A lower bound worked in full for HBPH⁺ with P–H2 at 2.1 Å, (3e, 3o)

The model geometry is planar Cs, with these bond lengths in Å: B–P 1.82; B–H1 1.19; P–H2 1.44. Angles: P–B–H1 180°, H2–P–B 82°. From there P–H2 is set to 2.1 Å, the pieces moving rigidly. H is the Coulomb Hamiltonian of 3 electrons in the 3 natural orbitals of a ²A″ CASSCF/cc-pVDZ solution, with 9 inner orbitals (8 a′, 1 a″) kept full.

Orbitals (Cs labels; main atomic weights):
1 (a′): σ(P–H2); P 3p 47%, H2 1s 42%
2 (a″): π(B–P); P 3p 76%, B 2p 23%
3 (a′): σ*(P–H2); H2 1s 57%, P 3p 33%

With E_pq = Σ_σ a†_pσ a_qσ, and leaving out the constant energy of the nuclei and inner orbitals, H = Σ h_pq E_pq + ½ Σ (pq|rs)(E_pq E_rs − δ_qr E_ps). The integrals below, rounded to whole millihartrees (mEh), define this finite model, whose lower bounds say nothing about the continuum. Those not related to them by permutation symmetry are zero.
h₁₁ = −1337, h₂₂ = −1222, h₃₃ = −1115, h₁₃ = −17
(11|11) = 399, (22|22) = 389, (33|33) = 438, (11|22) = 299, (11|33) = 407, (22|33) = 294
(12|12) = 11, (13|13) = 141, (23|23) = 11
(11|13) = −55, (12|23) = 9, (13|22) = 66, (13|33) = −83

Enclose its lowest doublet energy E by a trial state and a certificate short enough to check.

Energy bounds are rounded outwards (lower ones down, upper ones up), and floors on eigenvalues and the certificate's constant are rounded down. Gaps come from the printed energies.

The determinant Φ with occupations |210⟩ has E₀ = 2h₁₁ + h₂₂ + (11|11) + 2(11|22) − (12|12) = −2910. These orthogonal functions have its spin:
E₃₁²Φ/2, with coupling to Φ (13|13) = 141, lies −2h₁₁ + 2h₃₃ − (11|11) + (33|33) − 2(11|22) + 2(22|33) + (12|12) − (23|23) = 473 above it
E₃₂E₂₁Φ, with squared norm 2 and coupling to Φ h₁₃ + (11|13) + (12|23) + (13|22) = 3
On Φ and these, H − E₀ has the lower triangle [0; 141, 473; 3, −52, 342]. The coefficients 1, −0.28, −0.04 give E ≤ −2910 − 42.7344/1.0816 ≤ −2949.51. Full CI, which is numerically exact, gives E ≤ −2950.100, so the correlation energy E₀ − E is 40.100 mEh.

On 3 electrons, H is a sum over pairs of K = (h + h′)/2 + v, where h and h′ act on the pair's two electrons and v is their repulsion. A doublet has on average 1.5 singlet and 1.5 triplet pairs. Each costs at least K's lowest eigenvalue for its spin (the D condition). The normalized pair 11 has 2×(−1337)/2 + 399 = −938.0, and 12 has (−1337 − 1222)/2 + 299 ± 11. Here are K's blocks, as rounded lower triangles, each with a floor on its eigenvalues that was proved by exact elimination.
Singlet 11, 13, 22, 33: [−938.0; −89.8, −678.0; 11.0, 12.7, −833.0; 141.0, −129.4, 11.0, −677.0] ≥ −1003.6
Singlet 12, 23: [−969.5; 66.5, −863.5] ≥ −1001.6
Triplet 12, 23: [−991.5; −48.5, −885.5] ≥ −1010.4
Triplet 13: −960.0
So E ≥ −1.5×1003.6 − 1.5×1010.4 = −3021.0, a gap of 177% of the correlation energy.

Holes give the Q condition. The full shell has the Fock elements F₁₁ = −1337 + 399 + 2×299 − 11 + 2×407 − 141 = 322, F₂₂ = −1222 + 389 + 2×299 − 11 + 2×294 − 11 = 331, F₃₃ = −1115 + 438 + 2×407 − 141 + 2×294 − 11 = 573 and F₁₃ = −32, and the energy tr(h + F) = −2448. Its 3 holes have −F for h and the same repulsion, and form 1.5 singlet and 1.5 triplet pairs.
Singlet 11, 13, 22, 33: [77.0; −55.2, 100.5; 11.0, 12.7, 58.0; 141.0, −94.8, 11.0, −135.0] ≥ −218.0
Singlet 12, 23: [−16.5; 91.0, −147.0] ≥ −193.8
Triplet 12, 23: [−38.5; −73.0, −169.0] ≥ −201.7
Triplet 13: −181.5
So E ≥ −2448 − 1.5×218.0 − 1.5×201.7 ≥ −3077.6, a gap of 318%.

Subtracting squares first does better. Let γ_pq = ⟨E_pq⟩ and Γ_pq,rs = Σ_στ ⟨a†_pσ a†_qτ a_sτ a_rσ⟩ = Γ_qp,sr = Γ_rs,pq in a real state, so that ⟨H⟩ = Σ h_pq γ_pq + ½ Σ (pr|qs) Γ_pq,rs. ‖B‖² is ⟨B†B⟩ summed over any spin components, P†_pq = a†_p↑a†_q↓ + a†_q↑a†_p↓ (one term if p = q), and σ_pq = a†_p σ a_q with Pauli's matrices.
s₁ = ‖E₂₂ + 0.89E₁₃ + 0.25E₃₁ − 0.99‖² = 0.9801 + 0.0625γ₁₁ − 0.98γ₂₂ + 0.7921γ₃₃ − 2.2572γ₁₃ + 0.8546Γ₁₃,₃₁ + Γ₂₂,₂₂ + 0.445Γ₁₁,₃₃ + 2.28Γ₁₂,₃₂
s₂ = ‖σ₁₃ − 0.27σ₃₁ − 0.1σ₂₂ + 0.09σ₁₁‖² = 0.243γ₁₁ + 0.03γ₂₂ + 3γ₃₃ + 0.54γ₁₃ − 0.0243Γ₁₁,₁₁ + 0.018Γ₁₂,₁₂ + 0.036Γ₁₂,₂₁ − 2.1458Γ₁₃,₁₃ − 1.0729Γ₁₃,₃₁ − 0.03Γ₂₂,₂₂ − 0.3942Γ₁₁,₁₃ + 1.62Γ₁₁,₃₃ + 0.292Γ₁₂,₂₃ + 0.146Γ₁₂,₃₂
s₃ = ‖σ₁₁ − 0.08σ₁₃ + 0.03σ₂₂ + 0.02σ₃₁‖² = 3.0012γ₁₁ + 0.0027γ₂₂ + 0.0192γ₃₃ − 0.48γ₁₃ − 3Γ₁₁,₁₁ − 0.06Γ₁₂,₁₂ − 0.12Γ₁₂,₂₁ − 0.0136Γ₁₃,₁₃ − 0.0068Γ₁₃,₃₁ − 0.0027Γ₂₂,₂₂ + 0.36Γ₁₁,₁₃ + 0.0096Γ₁₁,₃₃ + 0.0072Γ₁₂,₂₃ + 0.0036Γ₁₂,₃₂
s₄ = ‖P†₂₂ + 0.93P†₁₁ + 0.26P†₃₃‖² = 1.9325 − 0.8649γ₁₁ − γ₂₂ − 0.0676γ₃₃ + 0.43245Γ₁₁,₁₁ + 0.5Γ₂₂,₂₂ + 0.0338Γ₃₃,₃₃ + 0.93Γ₁₁,₂₂ + 0.2418Γ₁₁,₃₃ + 0.26Γ₂₂,₃₃

In ⟨H⟩ − 78.9s₁ − 58.3s₂ − 4.4s₃ − 6.5s₄, these coefficients change:
constant: −0.9801×78.9 − 1.9325×6.5 ≥ −89.9
γ₁₁: −1337 − 0.0625×78.9 − 0.243×58.3 − 3.0012×4.4 + 0.8649×6.5 ≈ −1363.68
γ₂₂: −1222 + 0.98×78.9 − 0.03×58.3 − 0.0027×4.4 + 6.5 ≈ −1139.94
γ₃₃: −1115 − 0.7921×78.9 − 3×58.3 − 0.0192×4.4 + 0.0676×6.5 ≈ −1352.04
γ₁₃: −34 + 2.2572×78.9 − 0.54×58.3 + 0.48×4.4 ≈ 114.72
Γ₁₁,₁₁: 199.5 + 0.0243×58.3 + 3×4.4 − 0.43245×6.5 ≈ 211.31
Γ₁₂,₁₂: 299 − 0.018×58.3 + 0.06×4.4 ≈ 298.21
Γ₁₂,₂₁: 11 − 0.036×58.3 + 0.12×4.4 ≈ 9.43
Γ₁₃,₁₃: 407 + 2.1458×58.3 + 0.0136×4.4 ≈ 532.16
Γ₁₃,₃₁: 141 − 0.8546×78.9 + 1.0729×58.3 + 0.0068×4.4 ≈ 136.15
Γ₂₂,₂₂: 194.5 − 78.9 + 0.03×58.3 + 0.0027×4.4 − 0.5×6.5 ≈ 114.11
Γ₃₃,₃₃: 219 − 0.0338×6.5 ≈ 218.78
Γ₁₁,₁₃: −110 + 0.3942×58.3 − 0.36×4.4 ≈ −88.6
Γ₁₁,₂₂: 11 − 0.93×6.5 ≈ 4.96
Γ₁₁,₃₃: 141 − 0.445×78.9 − 1.62×58.3 − 0.0096×4.4 − 0.2418×6.5 ≈ 9.83
Γ₁₂,₂₃: 18 − 0.292×58.3 − 0.0072×4.4 ≈ 0.94
Γ₁₂,₃₂: 132 − 2.28×78.9 − 0.146×58.3 − 0.0036×4.4 ≈ −56.42
Γ₂₂,₃₃: 11 − 0.26×6.5 = 9.31
Sharing each, unrounded, among its equal moments gives new integrals, and a new K.
Singlet 11, 13, 22, 33: [−941.07; −22.09, −689.55; 4.96, 12.73, −911.72; 9.83, −76.82, 9.31, −914.48] ≥ −944.46
Singlet 12, 23: [−944.17; 0.94, −940.99] ≥ −944.43
Triplet 12, 23: [−963.02; 0.00, −962.99] ≥ −963.03
Triplet 13: at least −961.86
So E ≥ −89.9 − 1.5×944.46 − 1.5×963.03 ≥ −2951.14, a gap of 2.6%, and with the short trial state −2951.14 ≤ E ≤ −2949.51.

What each square buys, with the weights optimized afresh each time:
square | E ≥ with those up to it | E ≥ with all but it
s₁ | −2993.3 | −3019.0
s₂ | −2959.9 | −2973.7
s₃ | −2953.0 | −2959.9
s₄ | −2951.1 | −2953.0

A semidefinite program over all squares of aa, a†a† and a†a (DQG) certifies −2950.705 (a gap of 1.5%, in 0.02 s). Adding T1 and T2′, the sums of two squares of cubic operators whose three-electron terms cancel, gives −2950.101 (exact but for rounding).